Lower bounds from smaller clusters, for charges (−1, +2, −1, +2, −1) of masses (2, 1.5, 1.5, 1, 1) in a plane

Five point charges move in a continuous plane, with H = Σ pᵢ²/2mᵢ + Σᵢ<ⱼ qᵢqⱼ/rᵢⱼ and ħ = 1. Particles 1 to 5 have charges −1, +2, −1, +2, −1 and masses 2, 1.5, 1.5, 1, 1. E is the bottom of the spectrum, at zero total momentum. Labels such as 12 name groups of particles. Bound E by splitting H.

Bounds are rounded outwards (lower ones down, upper ones up), with each ν in the sums over pairs rounded down. Gaps, and percentages of them, come from the printed numbers.

If H is split into pieces, E is at least the sum of their ground energies. An attraction −g/r with kinetic energy νk²/2, where the momentum k is conjugate to the separation, has the ground energy −2g²/ν. An isolated pair has ν = 1/mᵢ + 1/mⱼ:
attracting pairs | g | ν | energy alone
12 | 2 | 7/6 | −48/7
14 | 2 | 1.5 | −16/3
23 | 2 | 4/3 | −6
25 | 2 | 5/3 | −4.8
34 | 2 | 5/3 | −4.8
45 | 2 | 2 | −4

Drop the repulsions (13, 15, 24, 35) and divide each particle's kinetic energy equally among its attractions. Rounded down, the pairs get ν₁₂ = 0.4722; ν₁₄ = 7/12; ν₂₃ = 5/9; ν₂₅ = 13/18; ν₃₄ = 2/3; ν₄₅ = 5/6, so E ≥ −2[4/0.4722 + 4/(7/12) + 4/(5/9) + 4/(13/18) + 4/(2/3) + 4/(5/6)] ≥ −77.734. Better, particle 1 gives 0.6 to 12 and 0.4 to 14; 2 gives 0.51 to 12, 0.36 to 23 and 0.13 to 25; 3 gives 0.59 to 23 and 0.41 to 34; 4 gives 0.44 to 14, 0.37 to 34 and 0.19 to 45; 5 gives 0.55 to 25 and 0.45 to 45. Then ν₁₂ = ν₁₄ = ν₄₅ = 0.64; ν₂₃ = 19/30; ν₂₅ = 0.6366; ν₃₄ = 0.6433, and E ≥ −2[3 × 4/0.64 + 4/(19/30) + 4/0.6366 + 4/0.6433] ≥ −75.135.

At zero total momentum p₁ can be eliminated, and any combination Σcₙpₙ with cⱼ − cᵢ = 1 (and c₁ = 0) is conjugate to the separation of i and j. A semidefinite program picks
k₁₂ = p₂ + 0.587p₃ + 0.422p₄ + 0.582p₅, ν₁₂ = 0.843
k₁₄ = 0.338p₂ + 0.477p₃ + p₄ + 0.483p₅, ν₁₄ = 0.942
k₂₃ = −0.355p₂ + 0.645p₃ + 0.149p₄ + 0.005p₅, ν₂₃ = 0.91
k₂₅ = −0.272p₂ + 0.001p₃ + 0.119p₄ + 0.728p₅, ν₂₅ = 1.043
k₃₄ = −0.118p₂ − 0.532p₃ + 0.468p₄ + 0.011p₅, ν₃₄ = 0.996
k₄₅ = 0.092p₂ − 0.004p₃ − 0.371p₄ + 0.629p₅, ν₄₅ = 1.111
To three decimals, Σνk² is 1.166p₂² + 1.165p₃² + 1.498p₄² + 1.498p₅² + p₂·p₃ + 0.999p₂·p₄ + 0.999p₂·p₅ + 0.999p₃·p₄ + p₃·p₅ + 0.998p₄·p₅, and twice the kinetic energy is 1.167p₂² + 1.167p₃² + 1.5p₄² + 1.5p₅² + p₂·p₃ + p₂·p₄ + p₂·p₅ + p₃·p₄ + p₃·p₅ + p₄·p₅. Unrounded, the latter minus the former is positive semidefinite. So E ≥ −2[4/0.843 + 4/0.942 + 4/0.91 + 4/1.043 + 4/0.996 + 4/1.111] ≥ −49.677.

A triple can also keep part of a repulsion. Each takes a positive part of the kinetic form, which fixes its three ν (rounded here, with their shares of the isolated values; the rest of each is spent in triples that lack that pair). Its energy is at least inf (hφ)/φ for its Hamiltonian h and any φ > 0 (Barta). Here log φ is a polynomial of 255 terms in compactified distances, and Bernstein expansions verify the infimum. With optimized shares:
124: potential −1.1/r₁₂ − 1.38/r₁₄ + 1.56/r₂₄, with ν₁₂ = 0.5562 (48%), ν₁₄ = 0.8117 (54%), ν₂₄ = 0.1823 (11%). Its pair 14 alone would have −4.692, and the triple is above −4.7719.
123: potential −0.5/r₁₂ − 0.62/r₂₃ + 0.67/r₁₃, with ν₁₂ = 0.2760 (24%), ν₂₃ = 0.3725 (28%), ν₁₃ = 0.0530 (4.5%). Its pair 23 alone would have −2.064, and the triple is above −2.1532.
125: potential −0.4/r₁₂ − 0.6/r₂₅ + 0.58/r₁₅, with ν₁₂ = 0.2192 (19%), ν₂₅ = 0.4065 (24%), ν₁₅ = 0.0793 (5.3%). Its pair 25 alone would have −1.771, and the triple is above −1.7958.
235: potential −0.36/r₂₃ − 0.48/r₂₅ + 0.51/r₃₅, with ν₂₃ = 0.2059 (15%), ν₂₅ = 0.3210 (19%), ν₃₅ = 0.0636 (3.8%). Its pair 25 alone would have −1.436, and the triple is above −1.4608.
234: potential −1.02/r₂₃ − 1.32/r₃₄ + 1.4/r₂₄, with ν₂₃ = 0.6040 (45%), ν₃₄ = 0.8749 (52%), ν₂₄ = 0.1338 (8.0%). Its pair 34 alone would have −3.983, and the triple is above −4.1134.
134: potential −0.3/r₁₄ − 0.32/r₃₄ + 0.33/r₁₃, with ν₁₄ = 0.2090 (14%), ν₃₄ = 0.2317 (14%), ν₁₃ = 0.0198 (1.7%). Its pair 34 alone would have −0.8839, and the triple is above −1.0664.
145: potential −0.32/r₁₄ − 0.46/r₄₅ + 0.42/r₁₅, with ν₁₄ = 0.2163 (14%), ν₄₅ = 0.3598 (18%), ν₁₅ = 0.0496 (3.3%). Its pair 45 alone would have −1.176, and the triple is above −1.2639.
345: potential −0.36/r₃₄ − 0.48/r₄₅ + 0.49/r₃₅, with ν₃₄ = 0.2470 (15%), ν₄₅ = 0.3665 (18%), ν₃₅ = 0.0499 (3.0%). Its pair 45 alone would have −1.257, and the triple is above −1.3296, by a smaller φ of 107 terms.
245: potential −0.92/r₂₅ − 1.06/r₄₅ + 1.04/r₂₄, with ν₂₅ = 0.7128 (43%), ν₄₅ = 0.8700 (44%), ν₂₄ = 0.0792 (4.8%). Its pair 45 alone would have −2.583, and the triple is above −3.0921, by a smaller φ of 107 terms.
So E ≥ −4.7719 − 2.1532 − 1.7958 − 1.4608 − 4.1134 − 1.0664 − 1.2639 − 1.3296 − 3.0921 ≥ −21.048.

From above, 300 correlated Gaussians give E ≤ −15.567, in ball arithmetic. Relative to that energy:
pieces | E ≥ | gap | seconds
pairs, equal shares | −77.734 | 399% | –
pairs, tuned shares | −75.135 | 383% | –
pairs, mixed momenta | −49.677 | 219% | 0.05
triples | −21.048 | 35% | 630
Thus −21.048 ≤ E ≤ −15.567, from the row for triples. Triples close 84% of the gap that pairs leave.

The rest is uncertified. The triples' own trial energies add up to −20.670, so up to about 6.9% of their gap comes from bounding them, and the rest from the splitting. With the repulsions dropped, the best triples would give about −47.5. In the Gaussian state the repulsion is 2.89 (13), 2.59 (15), 8.40 (24) and 2.48 (35), or 48% of the pairs' gap of 34.110. Each triple's mean in that state exceeds its bound. The last column is the loss, relative to |E|, of the best splitting without that triple and its copies.
triple | mean | excess, over all copies | loss without it
124 | −4.0656 | 0.7063 | 13%
123 | −1.5015 | 0.6517 | 2.7%
125 | −1.2169 | 0.5789 | 1.6%
235 | −0.8962 | 0.5646 | 1.1%
234 | −3.4323 | 0.6811 | 11%
134 | −0.5661 | 0.5003 | 0.79%
145 | −0.7020 | 0.5619 | 0.88%
345 | −0.7090 | 0.6206 | 0.93%
245 | −2.4781 | 0.6140 | 7.2%

The relaxations' optimal ⟨1/r⟩, beside the Gaussian state's:
pairs | coupling | pairs' optimum | triples' optimum | Gaussians
12 | −2 | 9.49 | 5.3 | 5.17
13 | +1 | dropped | 2.1 | 2.89
14 | −2 | 8.49 | 4.6 | 3.70
15 | +1 | dropped | 1.8 | 2.59
23 | −2 | 8.79 | 4.8 | 4.39
24 | +4 | dropped | 1.8 | 2.10
25 | −2 | 7.67 | 4.2 | 3.53
34 | −2 | 8.03 | 4.3 | 3.65
35 | +1 | dropped | 1.7 | 2.48
45 | −2 | 7.20 | 3.8 | 3.32